Exactly solvable pieces for the spin-1/2 Heisenberg model on the triangle-decorated CdSO₄ net, J = (1, 1, 1, 1)

Spins 1/2 sit on the infinite CdSO₄ net with an extra site joined to both ends of every bond. Its 3D cell has six sites (A1, A2, B1, B2, C1, C2), and A1(1,0,0) is A1 shifted by (1,0,0) cells. Each cell's twelve bonds form four symmetry classes:
class 1, J₁ = 1: A1–A1(1,0,0), A2–A2(0,1,0) (original bonds, making chains)
class 2, J₂ = 1: A1–B1, A1–B1(−1,0,0), A2–B2, A2–B2(0,1,0) (making chains)
class 3, J₃ = 1: A1–A2, A1–A2(0,0,−1) (original bonds, making chains)
class 4, J₄ = 1: A1–C1, A1–C2, A2–C1, A2–C2(0,0,1) (making chains)
H = Σ J Sᵢ·Sⱼ counts each bond once, with ħ = 1. Bound the ground-state energy per site, e.

Decimal bounds are rounded outwards (lower ones down, upper ones up). Gaps and percentages come from the printed numbers.

Let cₖ be the mean of ⟨S·S⟩ over class k. The classes have 1/3, 2/3, 1/3 and 2/3 bonds per site, so e = (1/3)c₁ + (2/3)c₂ + (1/3)c₃ + (2/3)c₄. An operator inequality on a small piece, averaged over its symmetry copies, constrains c₁, c₂, c₃ and c₄ in any state. Minimizing e under such constraints gives a lower bound. A piece's sites are numbered as listed, and a sum of spins shares its letter with its quantum number.

Single bonds allow −3/4 ≤ c₁, c₂, c₃, c₄ ≤ 1/4, so e ≥ −3/2, with the optimum c = (−3/4, −3/4, −3/4, −3/4).

Stars.
(a) On the six-arm star {A1, A2, B1, C1, C2, A2(0,0,−1), B1(−1,0,0)}, K = S₂+…+S₇ and T = S₁+K give S₁·K = (1/2)T(T+1) − (1/2)K(K+1) − 3/8, with minimum −2 at (K, T) = (3, 5/2) (next −3/2 at (2, 3/2), then −1 at (1, 1/2)). Its bonds 1–3, 1–7 (class 2), 1–2, 1–6 (class 3) and 1–4, 1–5 (class 4) give 2c₂ + 2c₃ + 2c₄ ≥ −2, which the last optimum's −9/2 violates.
(b) The six-arm star {A1, B1, C1, C2, A1(1,0,0), A1(−1,0,0), B1(−1,0,0)} has the levels of (a). Its bonds 1–5, 1–6 (class 1), 1–2, 1–7 (class 2) and 1–3, 1–4 (class 4) give 2c₁ + 2c₂ + 2c₄ ≥ −2, which the last optimum's −9/2 violates.
By (a) and (b), e = (1/6)(2c₂ + 2c₃ + 2c₄) + (1/6)(2c₁ + 2c₂ + 2c₄) ≥ −1/3 − 1/3 = −2/3, now at c = (−1/4, −1/4, −1/4, −1/2).

Simplices.
(c) On the triangle {A1, B1, A1(1,0,0)}, T = S₁+S₂+S₃ gives S₁·S₂ + S₁·S₃ + S₂·S₃ = (1/2)T(T+1) − 9/8, with minimum −3/4 at T = 1/2 (next 3/4 at 3/2). Its bonds 1–3 (class 1) and 1–2, 2–3 (class 2) give c₁ + 2c₂ ≥ −3/4, which the last optimum's −3/4 just meets.
(d) The triangle {A1, A2, C1} has the levels of (c). Its bonds 1–2 (class 3) and 1–3, 2–3 (class 4) give c₃ + 2c₄ ≥ −3/4, which the last optimum's −5/4 violates.
By (c) and (d), e = (1/3)(c₁ + 2c₂) + (1/3)(c₃ + 2c₄) ≥ −1/4 − 1/4 = −1/2, now at c = (−1/4, −1/4, 1/4, −1/2).

Pieces with weighted inner bonds.
(e) On the four-triangle windmill {A1, A2, C1, B1, A1(1,0,0), C2, A2(0,0,−1), A1(−1,0,0), B1(−1,0,0)}, K = S₂+S₃, L = S₄+S₅, M = S₆+S₇, N = S₈+S₉, P = K+L+M+N and T = S₁+P give 2S₁·P + S₈·S₉ + S₆·S₇ + S₄·S₅ + S₂·S₃ = T(T+1) − P(P+1) + (1/2)N(N+1) + (1/2)M(M+1) + (1/2)L(L+1) + (1/2)K(K+1) − 15/4, with minimum −4 at (K, L, M, N, P, T) = (0, 0, 0, 1, 1, 1/2), (0, 0, 1, 1, 2, 3/2), (0, 1, 1, 1, 3, 5/2) and (1, 1, 1, 1, 4, 7/2) (next −3), up to swapping like groups of sites. Its two class-1, four class-2, two class-3 and four class-4 bonds, counted with their weights, give 4c₁ + 6c₂ + 4c₃ + 6c₄ ≥ −4, which the last optimum's −9/2 violates.
The new optimum also rests on a piece of an earlier kind.
(f) On the four-arm star {A1, B1, C1, C2, B1(−1,0,0)}, K = S₂+S₃+S₄+S₅ and T = S₁+K give S₁·K = (1/2)T(T+1) − (1/2)K(K+1) − 3/8, with minimum −3/2 at (K, T) = (2, 3/2) (next −1 at (1, 1/2), then 0 at (0, 1/2)). Its bonds 1–2, 1–5 (class 2) and 1–3, 1–4 (class 4) give 2c₂ + 2c₄ ≥ −3/2, which the last optimum's −3/2 just meets.
By (f) and (e), e = (1/12)(2c₂ + 2c₄) + (1/12)(4c₁ + 6c₂ + 4c₃ + 6c₄) ≥ −1/8 − 1/3 = −11/24, now at c = (1/12, −5/12, 1/24, −1/3).

Trial states give upper bounds.
Point the spins in a plane, with A1 at 0°, A2 at 120°, B1 at 120°, B2 at 0°, C1 at 240°, C2 at 240°, and turn them by 240°, 240° and 0° per cell along the three axes. Then c₁ = (1/4)cos 120°, c₂ = (1/4)cos 120°, c₃ = (1/4)cos 120° and c₄ = (1/4)cos 120°, so e ≤ −1/4 = −0.25.
Put B1, B2, C1 and C2 down and A1 and A2 up in every cell. Then 0 of 2, 4 of 4, 0 of 2 and 4 of 4 bonds are antiparallel, so c = (1/4, −1/4, 1/4, −1/4) and e ≤ −1/6 < −0.1666.
On each antiparallel bond, with i up and j down, now apply exp(−2iθ SˣᵢSʸⱼ), and write s = sin θ, u = cos θ. These gates commute, and a partner of spin S shortens a site's mean spin by u^(2S). Summing 2S over a site's partners gives m = 4 (A1, A2) and 2 (B1, B2, C1, C2). With g = uᵐ⁻¹, a gated bond's ⟨S·S⟩ is multiplied by gᵢgⱼ + s(gᵢ + gⱼ), and any other's by u^(2S) for each partner that its ends don't share:
  c₁ = (1/4)u⁶
  c₂ = −(1/4)u⁴ − (1/4)su − (1/4)su³
  c₃ = (1/4)u⁶
  c₄ = −(1/4)u⁴ − (1/4)su − (1/4)su³
At s = 0.49, c ≈ (0.1097, −0.3323, 0.1097, −0.3323) and e ≤ −0.3699.
Or isolate the two-arm stars {A1, B1, C2} and {A2, B2, C1}, repeated in every cell. Rotation-averaged ground states make all other bonds vanish. On {A1, B1, C2}, K = S₂+S₃ and T = S₁+K give S₁·K = (1/2)T(T+1) − (1/2)K(K+1) − 3/8, with minimum −1 at (K, T) = (1, 1/2). So e ≤ (−2 × 1)/6 = −1/3 < −0.3333.

Each row keeps the pieces above it, except in the last column. Gaps run from the exact fractions above to the −0.3699 of the gated state, relative to its magnitude.
pieces added | inequalities kept for these pieces (the strongest for each left side) | e ≥ | gap | e ≥ from these and single bonds
single bonds | 8 | −1.5000 | 306% | −1.5000
stars | 39 | −0.6667 | 80% | −0.6667
simplices | 2 | −0.5000 | 35% | −0.5000
pieces with weighted inner bonds | 55 | −0.4584 | 24% | −0.4584
The last column also rests on:
  4c₂ + 4c₃ + 6c₄ ≥ −7/2, from weights 2 (1–2, 1–3, 1–4, 1–5, 1–6, 1–7) and 1 (4–5, 6–7) on the 7-site piece {A1, B1, B1(−1,0,0), A2, C1, C2, A2(0,0,−1)}
  4c₁ + 6c₂ + 4c₄ ≥ −7/2, from weights 2 (1–2, 1–3, 1–4, 1–5, 1–6, 1–7) and 1 (4–5, 6–7) on the 7-site piece {A1, C1, C2, B1, A1(1,0,0), A1(−1,0,0), B1(−1,0,0)}
  for pieces with weighted inner bonds, e = (1/24)(4c₂ + 4c₃ + 6c₄) + (1/24)(4c₁ + 6c₂ + 4c₄) + (1/24)(4c₁ + 6c₂ + 4c₃ + 6c₄) ≥ −7/48 − 7/48 − 1/6 = −11/24
Of the inequalities kept in all rows together, 88 aren't printed above, as no bound in the table needs them.

So −0.4584 ≤ e ≤ −0.3699. The gated state leaves slack 0.1708 in (f) and 0.8900 in (e). Multiplied by 1/12 and 1/12, that is 16% and 84% of the gap of 0.0885. With e ≤ −0.3699, single bonds and the lettered inequalities force −0.500 ≤ c₂ ≤ 0.196; −0.500 ≤ c₄ ≤ 0.196.

Varying J₂ alone also uses:
  2c₁ + 2c₄ ≥ −3/2, from equal weights on the four-arm star {A1, C1, C2, A1(1,0,0), A1(−1,0,0)}
  4c₂ + 4c₃ + 6c₄ ≥ −7/2, as above
  4c₁ + 4c₃ + 6c₄ ≥ −7/2, from weights 2 (1–2, 1–3, 1–4, 1–5, 1–6, 1–7) and 1 (4–5, 6–7) on the 7-site piece {A1, A1(1,0,0), A1(−1,0,0), A2, C1, C2, A2(0,0,−1)}
  4c₁ + 6c₂ + 4c₄ ≥ −7/2, as above
The bound is then a broken line:
J₂ | optimal c | e ≥
0 to 3/4 | (−1/3, −1/12, 1/12, −5/12) | −13/36 − (1/18)J₂
3/4 to 1 | (1/24, −1/3, 1/12, −5/12) | −17/72 − (2/9)J₂
1 to 7/4 | (1/12, −5/12, 1/24, −1/3) | −13/72 − (5/18)J₂
7/4 to 2 | (1/4, −1/2, 0, −1/4) | −1/12 − (1/3)J₂